Effective mass along ∇y from the ground state's density, in a rectangular lattice with plane group p2gg

In the infinite continuum, H = −∇² + (∇²√ρ)/√ρ has ground state √ρ, where

ρ = 1 − 0.4 C₁ − 0.9 C₂
C₁ = cos x cos y
C₂ = sin x sin 2y

The coordinates are the phases of the reciprocal basis vectors, in which ∇² = ∂x² + 0.75∂y². For small k along ∇y the lowest band is φ|k|². Bound φ = m/m*, which is also a mean-field condensate's superfluid fraction at this density.

Bounds are rounded outwards (lower ones down, upper ones up). Percentages come from the printed numbers.

For periodic u, the state √ρ exp(iκ(y + u)) has energy κ²J, where J = ⟨ρ|∇(y + u)|²⟩ is a mean over the cell. The best u is exact to order κ², so φ = min J/0.75. Subdividing the cell proves 0.05 ≤ ρ ≤ 1.95, so φ ≥ 0.05. By Cauchy–Schwarz, any conserved current also gives a lower bound. A uniform one gives φ ≥ 1/⟨1/ρ⟩ ≥ 0.60, and straight streamlines (Leggett) the mean of each line's harmonic mean, φ ≥ 0.65. At fixed y, ρ averages to 1, so no u(y) improves on φ ≤ 1.

Any u has a residual r = ∇·ρ∇(y + u), and correcting it would lower J by exactly ⟨r (−∇·ρ∇)⁻¹ r⟩. Replacing ρ there by its extremes puts the minimum between J − R/0.05 and J − R/1.95, where R = ⟨r (−∇²)⁻¹ r⟩. These eight waves are needed, with −∇²f = tf:

wave | t | mean square
f₁ = cos x sin y | 1.75 | 1/4
f₂ = sin x cos 2y | 4 | 1/4
f₃ = sin 2y | 3 | 1/2
f₄ = sin 2x cos y | 4.75 | 1/4
f₅ = cos 2x sin 2y | 7 | 1/4
f₆ = sin 2x cos 3y | 10.75 | 1/4
f₇ = sin 4y | 12 | 1/2
f₈ = cos 2x sin 4y | 16 | 1/4

∇y·∇C₁ = −0.75 f₁ and ∇y·∇C₂ = 1.5 f₂. So u = 0 has r = 0.3 f₁ − 1.35 f₂ and R = 0.3²×(1/4)/1.75 + 1.35²×(1/4)/4 ≈ 0.1268, giving −2.39 ≤ φ ≤ 0.92, which gains nothing from below. Next vary u in f₁ and f₂.

−∇·(C₁∇f₁) = (3/8) f₃ + (7/8) f₅
−∇·(C₂∇f₁) = (5/16) f₄ − (17/16) f₆
−∇·(C₁∇f₂) = (7/8) f₄ + (13/8) f₆
−∇·(C₂∇f₂) = (3/2) f₇ − 2 f₈

With coefficients c₁ and c₂, J = 0.75 − 0.15 c₁ + 0.675 c₂ + 0.4375 c₁² + c₂². Near its minimum, u = 0.17 f₁ − 0.34 f₂ has J ≈ 0.623 and
r = 0.0025 f₁ + 0.01 f₂ + 0.0255 f₃ − 0.0711875 f₄ + 0.0595 f₅ − 0.3835625 f₆ − 0.459 f₇ + 0.612 f₈.
Then R ≈ 0.01856 (its largest parts being 47% from f₇, 32% from f₈ and 18% from f₆), so 0.33 ≤ φ ≤ 0.82. The best u has the symmetry of ∇y·∇ρ, and all such waves up to a cutoff give:

symmetrized waves in u | J/0.75 ≤ | φ ≥ | φ ≤ | width/(1 − φ) | time
4 with t ≤ 4 | 0.84 | 0.34 | 0.82 | 228% | 17 ms
9 with t ≤ 9.75 | 0.84 | 0.35 | 0.82 | 223% | 0.9 ms
21 with t ≤ 22.75 | 0.81 | 0.68 | 0.80 | 57% | 0.7 ms
49 with t ≤ 52 | 0.792 | 0.774 | 0.792 | 8.5% | 10 ms
108 with t ≤ 118.75 | 0.7897 | 0.7868 | 0.7896 | 1.3% | 10 ms
238 with t ≤ 261.75 | 0.78931 | 0.78905 | 0.78930 | 0.12% | 8 ms
455 with t ≤ 501.75 | 0.789272 | 0.789253 | 0.789271 | 0.0085% | 44 ms

So 1.266991 ≤ m*/m ≤ 1.267021. Second order in ρ − 1 gives 1 − 0.1268/0.75, which is provably too high, by about 20% of 1 − φ. Along ∇x, φ lies in [0.909, 0.910], so that direction is lighter.

Changing the modulation gives:

ρ | second order | certified φ
1 − 0.2 C₁ − 0.45 C₂ | 0.958 | [0.956, 0.957]
1 − 0.9 C₂ | 0.848 | [0.817, 0.818]
1 − 0.4 C₁ | 0.983 | [0.982, 0.983]